Weighted cluster bounds for the t–J model on the stacked square-octagon lattice at n = 7/8

Spin-½ electrons move on an infinite three-dimensional lattice with sites A, B, C and D in each cell, and the operators c are projected so that no site is doubly occupied. Each cell's bonds, with the far end's cell offset in brackets, are of three types:
  α (in squares): A–B, A–D, B–C, C–D, with t = 1, J = 0.2
  β (between squares): A–C(1,0,0), B–D(0,1,0), with t = 1, J = 0.2
  γ (between layers): A–A(0,0,1), B–B(0,0,1), C–C(0,0,1), D–D(0,0,1), with t = 0.25, J = 0.01
Each site has five bonds.

  H = Σ_bonds [−t T_ij + J(S_i·S_j − (1/4) n_i n_j)],

with T_ij = Σ_σ (c†_iσ c_jσ + h.c.), n_i = n_i↑ + n_i↓ and S_i the spin at i. There are n = 7/8 electrons per site, or 7/2 per cell, and e is the ground-state energy per site. How well do clusters of 2 to 10 sites bound e from below?

Bounds are rounded outwards (lower ones down, upper ones up). Unless stated otherwise, gaps and percentages come from the printed numbers.

Single bonds. Sharing each site's terms equally among its bonds writes H − μ Σ n_i, with μ = 4, as a sum of two-site operators h.
  α, 4 per cell: h = −T_12 + 0.2 S_1·S_2 − 0.05 n_1 n_2 − 0.8(n_1 + n_2). With N = 0 to 2 electrons the lowest levels are 0, −1.8 and −1.8.
  β, 2 per cell: the same h as α.
  γ, 4 per cell: h = −0.25 T_12 + 0.01 S_1·S_2 − 0.0025 n_1 n_2 − 0.8(n_1 + n_2). The levels are 0, −1.05 and −1.61.
A cell has ⟨Σ n_i⟩ = 3.5, so e ≥ [4 × (−1.8) + 2 × (−1.8) + 4 × (−1.61) + 4 × 3.5]/4 = −0.8100.

Upper bounds come from trial states. Uncorrelated sites, filled at random, have energy about −0.0593. A Fermi sea with one fixed spin direction on each site in a doubled cell (a net spin of 0.19 per site, densities that differ by up to 0.26 on equivalent sites) gives e ≤ −0.3537. Separate rods holding 11/20 of the bonds, in matrix-product states of bond dimension 120, give e ≤ −0.4208. A gap is the distance from a lower bound to −0.4208, relative to the energy −0.0593 + 0.4208 = 0.3615 gained over the uncorrelated sites.

Anderson's clusters. Averaging a ground state over the lattice's symmetries keeps its energy and gives equivalent terms equal means. All sites are equivalent. So if a cluster operator h has the same total coefficient, for each type of term, as one cell of H − μ Σ n_i, then 4e − 3.5μ = ⟨h⟩, which is at least the lowest level λ of h over all sectors of particle number and Sᶻ. Each bound has its own best μ, and a cluster's means refer to a mixture of the lowest states of h with the right density. Several clusters (I, II, …) may share h, and then their λ add. In equal sharing, each of them counts once for every symmetric copy that it has per cell. The table gives the lower bound on e when each total is shared equally, and when the shares are optimized. Sites are named by position, so B100 is site B of cell (1,0,0).
row | sites | shape | bonds | largest sector | equal weights | optimized | gap | seconds
(a) | A000 B000 D010; A000 B000 A001 | path; path | 1α 1β; 1α 1γ | 6 | −0.8138 | −0.6274 | 57% | <0.1
(b) | A000 B000 A001 C100 | star | 1α 1β 1γ | 12 | −0.7241 | −0.6110 | 53% | <0.1
(c) | A000 B000 A001 B001 D010 | 4-ring, one dangling site | 2α 1β 2γ | 30 | −0.6438 | −0.5966 | 49% | 0.1
(d) | A000 B000 C000 B001 D010 | star | 2α 1β 1γ | 30 | −0.6756 | −0.5736 | 42% | <0.1
(e) | A000 B000 C000 D000 A001 C100 | 4-ring, two dangling sites | 4α 1β 1γ | 90 | −0.6358 | −0.5537 | 37% | 0.1
(f) | A000 A001 B001 D001 A002 C101 | star | 2α 1β 2γ | 90 | −0.7555 | −0.5630 | 39% | 0.1
(g) | A000 B000 C000 D000 A001 B001 D010 | two 4-rings, one dangling site | 5α 1β 2γ | 210 | −0.6617 | −0.5436 | 34% | 0.5
(h) | A000 A001 B001 C001 D001 A002 C101 | 4-ring, three dangling sites | 4α 1β 2γ | 210 | −0.6859 | −0.5478 | 35% | 0.3
(i) | A000 B000 C000 D000 A001 B001 C001 D010 | three 4-rings, one dangling site | 6α 1β 3γ | 560 | −0.6904 | −0.5389 | 33% | 0.7
(j) | A000 B000 A001 B001 C001 D001 A002 C101 | two 4-rings, two dangling sites | 5α 1β 3γ | 560 | −0.7212 | −0.5400 | 33% | 1
(k) | A000 B000 C000 D000 A001 B001 C001 D001 D010 | six 4-rings, one dangling site | 8α 1β 4γ | 1680 | −0.6941 | −0.5269 | 29% | 2
(l) | A000 B000 A001 B001 C001 D001 A002 B002 D011 | three 4-rings, one dangling site | 6α 1β 4γ | 1680 | −0.7322 | −0.5337 | 31% | 3
(m) | A000 B000 C000 D000 A001 B001 C001 D001 D010 D011 | seven 4-rings | 8α 2β 5γ | 4200 | −0.5562 | −0.5188 | 27% | 4
(n) | A000 B000 A001 B001 C001 D001 A002 B002 D011 C101 | three 4-rings, two dangling sites | 6α 2β 4γ | 4200 | −0.6247 | −0.5185 | 27% | 4
With equal weights (f), (g), (h), (i), (j), (k) and (l) each lose to some smaller cluster. Optimized, (e) with 6 sites beats every equal-weight row. At equal size, optimized (d) beats (c) and (n) beats (m) despite having fewer bonds.

Number the sites as listed, from 1. Row (a) has bonds α 12, β 23 in I and α 12, γ 13 in II. Its optimized weights, at μ = 3.08, round to
  h on I = −1.24 T_12 − 2 T_23 + 0.73 S_1·S_2 + 0.4 S_2·S_3 − 0.18 n_1 n_2 − 0.1 n_2 n_3 − 0.76 n_1 − 2.37 n_2 − 1.85 n_3.
  h on II = −2.76 T_12 − T_13 + 0.07 S_1·S_2 + 0.04 S_1·S_3 − 0.02 n_1 n_2 − 0.01 n_1 n_3 − 3.66 n_1 − 2.7 n_2 − 0.98 n_3.
With 0, 1, 2, … electrons the lowest levels are about 0.00, −4.38, −5.856, −5.859 on I; 0.00, −6.10, −7.438, −7.428 on II. The proved minima give e ≥ [−5.8591 − 7.4376 + 3.08 × 3.5]/4 ≥ −0.6292. A separate certificate, not shown, has less rounded coefficients, and its own minima over all particle numbers give −0.6274.

Row (d) has bonds α 12 23, β 25, γ 24. Its optimized weights, at μ = 2.96, round to
  h = −4(T_12 + T_23)/2 − 2 T_25 − T_24 + 0.8(S_1·S_2 + S_2·S_3)/2 + 0.4 S_2·S_5 + 0.04 S_2·S_4 − 0.2(n_1 n_2 + n_2 n_3)/2 − 0.1 n_2 n_5 − 0.01 n_2 n_4 − 3.26(n_1 + n_3)/2 − 6.16 n_2 − 0.79 n_4 − 1.63 n_5.
The levels are about 0.00, −8.14, −10.58, −11.80, −12.654, −12.655. The proved minimum gives e ≥ [−12.6555 + 2.96 × 3.5]/4 ≥ −0.5739. A separate certificate with less rounded coefficients gives −0.5736.

Row (e) has bonds α 12 14 23 34, β 16, γ 15. Its optimized weights, at μ = 2.74, round to
  h = −2.37(T_12 + T_14)/2 − 1.63(T_23 + T_34)/2 − 2 T_16 − T_15 + 0.5(S_1·S_2 + S_1·S_4)/2 + 0.3(S_2·S_3 + S_3·S_4)/2 + 0.4 S_1·S_6 + 0.04 S_1·S_5 − 0.4(n_1 n_2 + n_1 n_4)/2 + 0.2(n_2 n_3 + n_3 n_4)/2 − 0.1 n_1 n_6 − 0.01 n_1 n_5 − 4.19 n_1 − 2.93(n_2 + n_4)/2 − 1.52 n_3 − 0.73 n_5 − 1.59 n_6.
The levels are about 0.00, −5.96, −8.85, −10.42, −11.42, −11.805, −11.802. The proved minimum gives e ≥ [−11.8052 + 2.74 × 3.5]/4 = −0.5538. A separate certificate with less rounded coefficients gives −0.5537.

Row (k) has bonds α 12 14 23 34 56 58 67 78, β 29, γ 15 26 37 48. In its certificate, at μ = 2.41, h is the sum over rows of the coefficient times the average of the operators.
operators | equal share | mean at equal shares (uncertified) | optimized coefficient, rounded
T_ij on α bonds, total −4:
  T_12, T_23 | 1/4 | 0.25 | −1.75
  T_14, T_34 | 1/4 | 0.03 | −0.98
  T_56, T_67 | 1/4 | 0.03 | −0.64
  T_58, T_78 | 1/4 | 0.04 | −0.63
T_ij on γ bonds, total −1:
  T_15, T_37 | 1/2 | 0.04 | −0.45
  T_26 | 1/4 | 0.12 | −0.37
  T_48 | 1/4 | 0.03 | −0.18
S_i·S_j on α bonds, total 0.8:
  S_1·S_2, S_2·S_3 | 1/4 | −0.20 | 0.5
  S_1·S_4, S_3·S_4 | 1/4 | −0.47 | 0.17
  S_5·S_6, S_6·S_7 | 1/4 | −0.46 | 0.09
  S_5·S_8, S_7·S_8 | 1/4 | −0.47 | 0.04
n_i n_j on α bonds, total −0.2:
  n_1 n_2, n_2 n_3 | 1/4 | 0.48 | −1.29
  n_1 n_4, n_3 n_4 | 1/4 | 0.94 | 0.23
  n_5 n_6, n_6 n_7 | 1/4 | 0.95 | 0.44
  n_5 n_8, n_7 n_8 | 1/4 | 0.96 | 0.42
S_i·S_j on γ bonds, total 0.04:
  S_1·S_5, S_3·S_7 | 1/2 | −0.03 | 0.03
  S_2·S_6 | 1/4 | −0.01 | 0.01
  S_4·S_8 | 1/4 | −0.02 | 0
n_i n_j on γ bonds, total −0.01:
  n_1 n_5, n_3 n_7 | 1/2 | 0.93 | 0.03
  n_2 n_6 | 1/4 | 0.51 | −0.1
  n_4 n_8 | 1/4 | 0.96 | 0.06
n_i, total −9.64:
  n_1, n_3 | 2/9 | 0.95 | −1.15
  n_2 | 1/9 | 0.52 | −1.8
  n_4 | 1/9 | 0.98 | −1.09
  n_5, n_7 | 2/9 | 0.98 | −2.02
  n_6 | 1/9 | 0.98 | −0.97
  n_8 | 1/9 | 0.98 | −1.04
  n_9 | 1/9 | 0.55 | −1.57
The terms that leave no choice add −2 T_29 + 0.4 S_2·S_9 − 0.1 n_2 n_9.
The levels are about 0.00, −3.98, −6.02, −7.58, −8.76, −9.71, −10.23, −10.540, −10.544, −10.48. The proved minimum gives e ≥ [−10.5442 + 2.41 × 3.5]/4 = −0.5273. A separate certificate with less rounded coefficients gives −0.5269. Equal weights let ⟨n_5 n_8⟩ exceed ⟨n_1 n_2⟩ by 0.48, and the optimum brings both to about 0.75.

Reweighting (k) gains 0.1672, or 61% of its gap at equal weights. By the unrounded bounds of separate runs, reweighting only n_i gives 95% of that gain, only n_i n_j gives 86%, only S_i·S_j gives 18% and only T_ij gives 16%. Reweighting all but n_i gives 91%, all but n_i n_j gives over 99%, all but S_i·S_j gives 95% and all but T_ij gives 98%.

The gap 0.1061 of (k) splits among the terms of H by the difference of their uncertified means:
term | coefficient per site | mean in the bound | in the best trial state | part of the gap
T_ij on α bonds | −1 | 0.229 | 0.199 | 0.030
T_ij on β bonds | −0.5 | 0.250 | 0.198 | 0.026
T_ij on γ bonds | −0.25 | 0.152 | 0.000 | 0.038
S_i·S_j on α bonds | 0.2 | −0.144 | −0.221 | −0.015
S_i·S_j on β bonds | 0.1 | −0.486 | −0.203 | 0.028
Four smaller terms, not listed, make up −0.001.

Result: −0.5185 ≤ e ≤ −0.4208, a gap of 27%. The lower bound comes from row (n), by a separate certificate that is not shown. The best mean-field energy found, −0.3537, is too high by 0.0671 to 0.1648.